Casimir bounds for Cu₇ as a polyhedron of 6 triangles and 2 quadrilaterals

All 7 sites are Cu²⁺ (s = 1/2). H = Σ J Sᵢ·Sⱼ over 13 bonds (model values, cm⁻¹):
J = 100 on 1–2, 1–4, 1–5, 2–3, 2–5, 2–7, 3–4, 3–7, 4–5, 4–6, 5–6, 5–7, 6–7
Bound E₀, the lowest of its 128 energies, by splitting H into solvable pieces.

Bounds are rounded outwards (lower ones down, upper ones up). Gaps, the slack and its shares come from the printed numbers.

If H is a sum of pieces, E₀ is at least the sum of their lowest eigenvalues. S(A) sums the spins on the sites A, so S(A)² = Σ s(s+1) + 2Σ Sᵢ·Sⱼ. Two such spins of sizes a and b, coupled to c (written a ⊗ b → c), have S(A)·S(B) = [c(c+1) − a(a+1) − b(b+1)]/2. Images are under (1 6)(2 7).

Minimizing each bond, E₀ ≥ −13×100×(1/2)×(1/2 + 1) = −975. That would need S₅·S(1,2,4,6,7) = −5×0.75 = −3.75, below its minimum −1.75.

A star is a site with some of its neighbours. A linear program shares the couplings among stars:
  50 S₅·S(1,2,4,6,7) ≥ −50×(1/2)×(5/2 + 1) = −87.5
  50 S₂·S(1,3,5,7) ≥ −50×(1/2)×(2 + 1) = −75; likewise S₇·S(2,3,5,6)
  50 S₄·S(1,3,5,6) ≥ −50×(1/2)×(2 + 1) = −75
  50 S₁·S(2,4,5) ≥ −50×(1/2)×(3/2 + 1) = −62.5; likewise S₆·S(4,5,7)
  50 S₃·S(2,4,7) ≥ −50×(1/2)×(3/2 + 1) = −62.5
Pairs in several pieces get their full J: 2×50 = 100 on 1–2, 1–4, 1–5, 2–3, 2–5, 2–7, 3–4, 4–5 (and pairs equivalent by symmetry). So E₀ ≥ −87.5 − 2×75 − 75 − 2×62.5 − 62.5 = −500. No weights do better: ⟨Sᵢ·Sⱼ⟩ = −0.25 on 1–2, 2–5, 3–4, 4–5, 5–7, 6–7; −0.5 on 1–4, 1–5, 2–3, 2–7, 3–7, 4–6, 5–6 obeys all such inequalities at this energy. But it makes S(2,3,7)² = 2.25 + 2×(−3×0.5) = −0.75, below its minimum 0.75.

Adding triangles:
  100 S₄·S(1,3,5,6) ≥ −100×(1/2)×(2 + 1) = −150
  50 S(1,2,5)² ≥ 50×(1/2)×(3/2) = 37.5; likewise S(5,6,7)²
  50 S(2,3,7)² ≥ 50×(1/2)×(3/2) = 37.5
Subtract the squares' s(s+1) terms, 450×0.75 = 337.5. So E₀ ≥ −150 + 2×37.5 + 37.5 − 337.5 = −375. Bicliques such as S(2,4)·S(1,3,5) gain nothing.

S(A)², S(B)² and S(A)·S(B) commute, so mixed pieces are solvable too, bonded or not:
  (25/2) S(2,3,7)·S(1,4,5,6) + (175/8) S(2,3,7)² + (25/4) S(1,4,5,6)² is least at 1/2 ⊗ 1 → 1/2: (25/2)×(−1) + (175/8)×(3/4) + (25/4)×2 = 525/32
  25 S₂·S(1,3,5,7) + (25/8) S(1,3,5,7)² is least at 1/2 ⊗ 2 → 3/2: 25×(−3/2) + (25/8)×6 = −75/4 [2 images]
  (175/2) S₄·S(1,3,5,6) + (175/16) S(1,3,5,6)² is least at 1/2 ⊗ 2 → 3/2: (175/2)×(−3/2) + (175/16)×6 = −525/8
  −(75/4) S₁·S(3,6,7) + (25/8) S(3,6,7)² is least at 1/2 ⊗ 3/2 → 2: −(75/4)×(3/4) + (25/8)×(15/4) = −75/32 [2 images]
  (75/4) S₂·S(1,3,5) + (25/8) S(1,3,5)² is least at 1/2 ⊗ 3/2 → 1: (75/4)×(−5/4) + (25/8)×(15/4) = −375/32 [2 images]
  −(75/8) S₃·S(1,5,6) + (25/16) S(1,5,6)² is least at 1/2 ⊗ 3/2 → 2: −(75/8)×(3/4) + (25/16)×(15/4) = −75/64
  (75/4) S(1,2,5)² ≥ (75/4)×(1/2)×(3/2) = 225/16; likewise S(5,6,7)²
  −25 S₃·S(1,5) + (25/4) S(1,5)² is least at 1/2 ⊗ 1 → 3/2: −25×(1/2) + (25/4)×2 = 0 [2 images]
  −(25/2) S₄·S(2,7) + (25/8) S(2,7)² is least at 1/2 ⊗ 1 → 3/2: −(25/2)×(1/2) + (25/8)×2 = 0
Pairs in several pieces get their full J: 75/2 + 25 + 75/4 + 25/2 + 25/4 = 100 on 1–2, 2–5; 175/8 + 25/2 + 3×25/4 − 75/8 − 75/4 − 25 = 0 on 1–3; 175/2 + 25/2 = 100 on 1–4, 3–4, 4–5; 75/2 + 175/8 + 2×25/2 + 2×25/4 + 25/8 = 100 on 1–5; 175/8 + 25/2 + 25/8 − 2×75/4 = 0 on 1–6; 25/2 + 25/4 − 75/4 = 0 on 1–7; 175/4 + 25 + 75/4 + 2×25/4 = 100 on 2–3; 25/2 − 25/2 = 0 on 2–4; 175/4 + 2×25 + 25/4 = 100 on 2–7; 175/8 + 25/2 + 4×25/4 − 75/8 − 2×25 = 0 on 3–5 (and pairs equivalent by symmetry). Subtract the squares' s(s+1) terms, (5525/16)×(3/4) = 16575/64. So E₀ ≥ 525/32 − 2×75/4 − 525/8 − 2×75/32 − 2×375/32 − 75/64 + 2×225/16 − 16575/64 = −2775/8.

Any state's mean energy bounds E₀ from above. A collinear state with 2, 4, 7 down frustrates 1–5, 2–7, 5–6 and gives −10×25 + 3×25 = −175. In a coupled state Sᵢ acts as gᵢS(A) (projection theorem), with g = 1 at first. Joining A to B adds the energy K times the product S(A)·S(B), where K = Σ J gᵢgⱼ over the bonds between them:
  Align S(1,3,5) to 3/2: g = 1/3, inner bonds 100×0.25 = 25.
  Align S(4,7) to 1: g = 1/2.
  S(1,3,5) with S₂, 3/2 ⊗ 1/2 → 1: product (2 − 3.75 − 0.75)/2 = −1.25, K = 3×100×(1/3) = 100, energy −125; g scales by (3.75 − 1.25)/2 = 5/4 and −1/4.
  S(1,2,3,5) with S₆, 1 ⊗ 1/2 → 3/2: product (3.75 − 2 − 0.75)/2 = 0.5, K = 100×(5/12) = 125/3, energy 125/6; g scales by (2 + 0.5)/3.75 = 2/3 and 1/3.
  S(1,2,3,5,6) with S(4,7), 3/2 ⊗ 1 → 1/2: product (0.75 − 3.75 − 2)/2 = −2.5, K = 5×100×(5/18)×(1/2) + 100×(−1/6)×(1/2) + 2×100×(1/3)×(1/2) = 850/9, energy −2125/9.
So E₀ ≤ 25 − 125 + 125/6 − 2125/9 = −5675/18, with S = 1/2.

method | certified E₀ | relative gap to −329.69
13 bonds | ≥ −975.00 | 196%
+ 71 stars | ≥ −500.00 | 52%
+ 6 triangles | ≥ −375.00 | 14%
+ 13 bicliques | ≥ −375.00 | 14%
14 pieces as above | ≥ −346.88 | 5.2%
best mixed pieces found (<0.1 s) | ≥ −341.33 | 3.5%
SDP, ⟨O†O⟩ ≥ 0 for O linear in the spins (13 moments, <0.1 s) | ≥ −533.03 | 62%
SDP, O quadratic (70 moments, <0.1 s) | ≥ −333.79 | 1.2%
collinear | ≤ −175.00 | 47%
coupled | ≤ −315.27 | 4.4%
diagonalization (blocks ≤ 14, <0.1 s) | −329.70 to −329.69 | 0

Uncertified ⟨Sᵢ·Sⱼ⟩, averaged over images, in the ground state (coupled state in brackets): −0.461 (−0.417) on 1–2, −0.340 (−0.382) on 1–4, 0.192 (0.229) on 1–5, −0.353 (−0.382) on 2–3, −0.383 (−0.382) on 2–5, 0.128 (0.208) on 2–7, −0.365 (−0.347) on 3–4, −0.370 (−0.347) on 4–5. The last split's slack, −329.69 + 346.875 = 17.185, divides among its pieces by how far their means in that state (from unrounded correlations) exceed their minima:
piece | mean | minimum | share with images
18.75 S(1,2,5)² | 17.73 | 14.0625 | 43%
12.5 S(2,3,7)·S(1,4,5,6) + 21.875 S(2,3,7)² + 6.25 S(1,4,5,6)² | 21.76 | 525/32 | 31%
−18.75 S₁·S(3,6,7) + 3.125 S(3,6,7)² | −1.50 | −75/32 | 10%
−25 S₃·S(1,5) + 6.25 S(1,5)² | 0.44 | 0 | 5%
18.75 S₂·S(1,3,5) + 3.125 S(1,3,5)² | −11.39 | −375/32 | 4%
25 S₂·S(1,3,5,7) + 3.125 S(1,3,5,7)² | −18.45 | −18.75 | 3%
87.5 S₄·S(1,3,5,6) + 10.9375 S(1,3,5,6)² | −65.24 | −65.625 | 2%
−12.5 S₄·S(2,7) + 3.125 S(2,7)² | 0.19 | 0 | 1%
−9.375 S₃·S(1,5,6) + 1.5625 S(1,5,6)² | −1.085 | −75/64 | 1%

Diagonalization finds S = 1/2 for the ground state. It puts other total spins, led by 3/2, above −208.04, so at least 121.65 cm⁻¹ higher.